One electron in Li₂He₂⁹⁺, with neighbouring nuclei 0.5 bohr apart

Nuclei of charges 3, 2, 3 and 2 are fixed in order round a rhombus of side 0.5 bohr, starting at a 120° corner. In atomic units and in the continuum, an electron has h = −∇²/2 − Σ Zₖ/rₖ. Bound its lowest level E.

Final and intermediate bounds are rounded outwards (lower ones down, upper ones up), with their coefficients and those of P rounded in the safe direction and distances between nuclei down. Gaps come from the printed bounds.

1. The united atom. With kinetic shares 3/10, 1/5, 3/10, 1/5, h is an average of atoms of charge 10, so E ≥ −10²/2 = −50.

2. One function on each nucleus. With K = (κ² − ∇²)/2, each 1/rₖ is K/κ on e^(−κrₖ) and at most K/(2κ) on its K-orthogonal complement (Coulomb Sturmians). In K's inner product their normalized overlap is S = (1 + κd)e^(−κd) at distance d. So h's nth level is at least −κ²/2 if Σ Zₖ + λₙ ≤ 2κ, where λₙ is the nth largest eigenvalue of SₖₗZₗ.
At κ = 6.87, S is at most 0.1430 (d = 0.5) and 0.0182 (d = 0.5√3), and λ₁ is at most the largest row sum with the weights 1, 0.51, 1, 0.51:
nuclei 1 and 3: 3 + 5.04·0.1430 ≤ 3.721
nuclei 2 and 4: 2 + (6·0.1430 + 1.02·0.0182)/0.51 ≤ 3.719
As 10 + 3.721 ≤ 2·6.87, E ≥ −6.87²/2 ≥ −23.60.

3. Sharing between pairs of nuclei. Take a charge 3 from each end of 1–3 and a charge 2 from each end of 2–4, and share the kinetic energy in proportion to charge. That makes h an average of diatomics h′ with charges 5 and 5. Rounding a length down only lowers the lowest level of h′ (Lieb and Simon). Let R be a diatomic's length, and r₁ and r₂ the distances to its ends. Put ξ = (r₁ + r₂)/R, η = (r₂ − r₁)/R, x = η² and ψ = (ξ + c)^σ·e^(−pξ)P(x), with σ = 10R/(2p) − 1. Then h′ψ/ψ + 2p²/R² = (GP/P − f)/(2r₁r₂), where y = 1/(ξ + c),
f = σ[2pc + σ + 1 − 2(p(c² − 1) + cσ)y + (σ − 1)(c² − 1)y²] and GP = (1 − x)(p²P − 2P′ − 4xP″) + 4xP′.
By Barta's inequality, P > 0 and GP ≥ P·max f prove that h′ is at least −2p²/R². P comes from the power series, and a polynomial is nonnegative on [0, 1] if its coefficients' running sums are.
R = 0.5, p = 1.77: σ = 5/3.54 − 1 ≈ 0.41243, and c = 0.9 gives f ≤ 1.897 − 0.028y + 0.047y² ≤ 1.897 for 0 < y ≤ 1/1.9. P = 1 + 0.617x + 0.111x² has GP − 1.897P = 0.0019 − 0.0003497x + 0.4241856x² − 0.3477519x³, with running sums 0.0019, 0.0015503, 0.4257359, 0.077984. So h′ ≥ −2·1.77²/0.5² ≥ −25.07.
R = 0.866, p = 2.69: σ = 8.66/5.38 − 1 ≈ 0.60967, and c = 0.897 gives f ≤ 3.924 − 0.025y + 0.047y² ≤ 3.924 for 0 < y ≤ 1/1.897. P = 1 + 1.656x + 0.682x² + 0.13x³ has GP − 3.924P = 0.0001 + 0.0007376x + 0.0158706x² + 0.9555528x³ − 0.940693x⁴, with running sums 0.0001, 0.0008376, 0.0167082, 0.972261, 0.031568. So h′ ≥ −2·2.69²/0.866² ≥ −19.30.
Hence E ≥ −0.6·25.07 − 0.4·19.30 ≥ −22.77.

4. A trial state. Put (3 + 3s + s²)e^(−s) at the centre of charge, with s = 7r. Its kinetic energy is (3/22)·7², and its potential is 7·v(s), with v = 1/s − (1/s + 148/99 + 98s/99 + 4s²/11 + 2s³/27 + 2s⁴/297)e^(−2s).
Charge 6 at distance 0.25: s = 1.75 and v ≥ 0.40919.
Charge 4 at distance 0.5√(3/4): s ≤ 3.0311 and v ≥ 0.30476.
So E ≤ (3/22)·7² − 7·(6·0.40919 + 4·0.30476) ≤ −19.03.

Result: −22.77 ≤ E ≤ −19.03. Relative to the trial state's total binding, 19.03, the gaps are 163% (united atom), 24.0% (Sturmians) and 19.7% (pairs of nuclei). A Gaussian basis gives −19.69 (uncertified), 3.08 above the lower bound and 0.66 below the upper. The nuclei repel by 33/0.5 + 4/(0.5√3) ≥ 70.61, so the total is at least 47.84, above the −9/2 of separated nuclei.

Second case. Nuclei of charges 3, 2, 3 and 2 are fixed in order round a rhombus of side 1.2 bohr, starting at a 120° corner.

1. The united atom. As in the last case.

2. One function on each nucleus.
At κ = 6.52, S is at most 0.0036 (d = 1.2) and 0.0001 (d = 1.2√3), and λ₁ is at most the largest row sum with the weights 1, 0.021, 1, 0.021:
nuclei 1 and 3: 3 + 3.084·0.0036 ≤ 3.012
nuclei 2 and 4: 2 + (6·0.0036 + 0.042·0.0001)/0.021 ≤ 3.029
As 10 + 3.029 ≤ 2·6.52, E ≥ −6.52²/2 ≥ −21.26.

3. A ball around each nucleus. For any vector field F, −∇² ≥ div F − F². Take F outward, of size Z(1 − x²) with x = r/a, in disjoint balls of radius a, and zero outside. In a ball that leaves the potential −W, with W ≤ Z²(1 − x²)²/2 + 2Zx/a + Σ Zₖ/(dₖ − ax), summed over the other nuclei at distances dₖ. That sum is convex, so it lies below its chord. The resulting quartic is convex for x ≥ 0.6, and below that x² − x⁴/2 ≥ 0.82x². Outside the balls the attraction is harmonic, so it peaks on a surface, where it's below W. Hence E ≥ −max W.
Nuclei 1 and 3, a = 0.6: the chord runs from 7/1.2 ≤ 5.834 to 7/0.6 ≤ 11.67, so
W ≤ 10.334 + 15.84x − 9x² + 9x⁴/2 ≤ max(10.334 + 0.6·15.84 − 0.36·7.38, 21.674) ≤ 21.68.
Nuclei 2 and 4, a = 0.6: the chord runs from 6/1.2 + 2/2.078 ≤ 5.963 to 6/0.6 + 2/1.478 ≤ 11.36, so
W ≤ 7.963 + 12.07x − 4x² + 2x⁴ ≤ max(7.963 + 0.6·12.07 − 0.36·3.28, 18.033) ≤ 18.04.
So E ≥ −21.68.

4. A trial state. Put e^(−s) at nucleus 1, with s = 3r. Its kinetic energy is (1/2)·3², and its potential is 3·v(s), with v = 1/s − (1/s + 1)e^(−2s).
Charge 3 at the centre: v = 1.
Charge 7 at distance 1.2: s = 3.6 and v ≥ 0.27682.
So E ≤ (1/2)·3² − 3·(3 + 7·0.27682) ≤ −10.31.

Result: −21.26 ≤ E ≤ −10.31. Relative to the trial state's total binding, 10.31, the gaps are 385% (united atom), 106% (Sturmians) and 110% (balls). A Gaussian basis gives −11.10 (uncertified). The nuclei repel by 33/1.2 + 4/(1.2√3) ≥ 29.42, so the total is at least 8.16, above the −9/2 of separated nuclei.

Third case. Nuclei of charges 3, 2, 3 and 2 are fixed in order round a rhombus of side 2 bohr, starting at a 120° corner.

1. The united atom. As in the last case.

2. A ball around each nucleus.
Nuclei 1 and 3, a = 1: the chord runs from 7/2 = 3.5 to 7 = 7, so
W ≤ 8 + 9.5x − 9x² + 9x⁴/2 ≤ max(8 + 0.6·9.5 − 0.36·7.38, 13) = 13.
Nuclei 2 and 4, a = 1: the chord runs from 6/2 + 2/3.464 ≤ 3.578 to 6 + 2/2.464 ≤ 6.812, so
W ≤ 5.578 + 7.234x − 4x² + 2x⁴ ≤ max(5.578 + 0.6·7.234 − 0.36·3.28, 10.812) = 10.812.
So E ≥ −13.

3. A trial state. Put e^(−s) at nucleus 1, with s = 3r. Its kinetic energy is (1/2)·3², and its potential is 3·v(s), with v = 1/s − (1/s + 1)e^(−2s).
Charge 3 at the centre: v = 1.
Charge 7 at distance 2: s = 6 and v ≥ 0.16665.
So E ≤ (1/2)·3² − 3·(3 + 7·0.16665) ≤ −7.999.

Result: −13 ≤ E ≤ −7.999. Relative to the trial state's total binding, 7.999, the gaps are 525% (united atom) and 62.5% (balls). The nuclei repel by 33/2 + 4/(2√3) ≥ 17.654, so the total is at least 4.654, above the −9/2 of separated nuclei.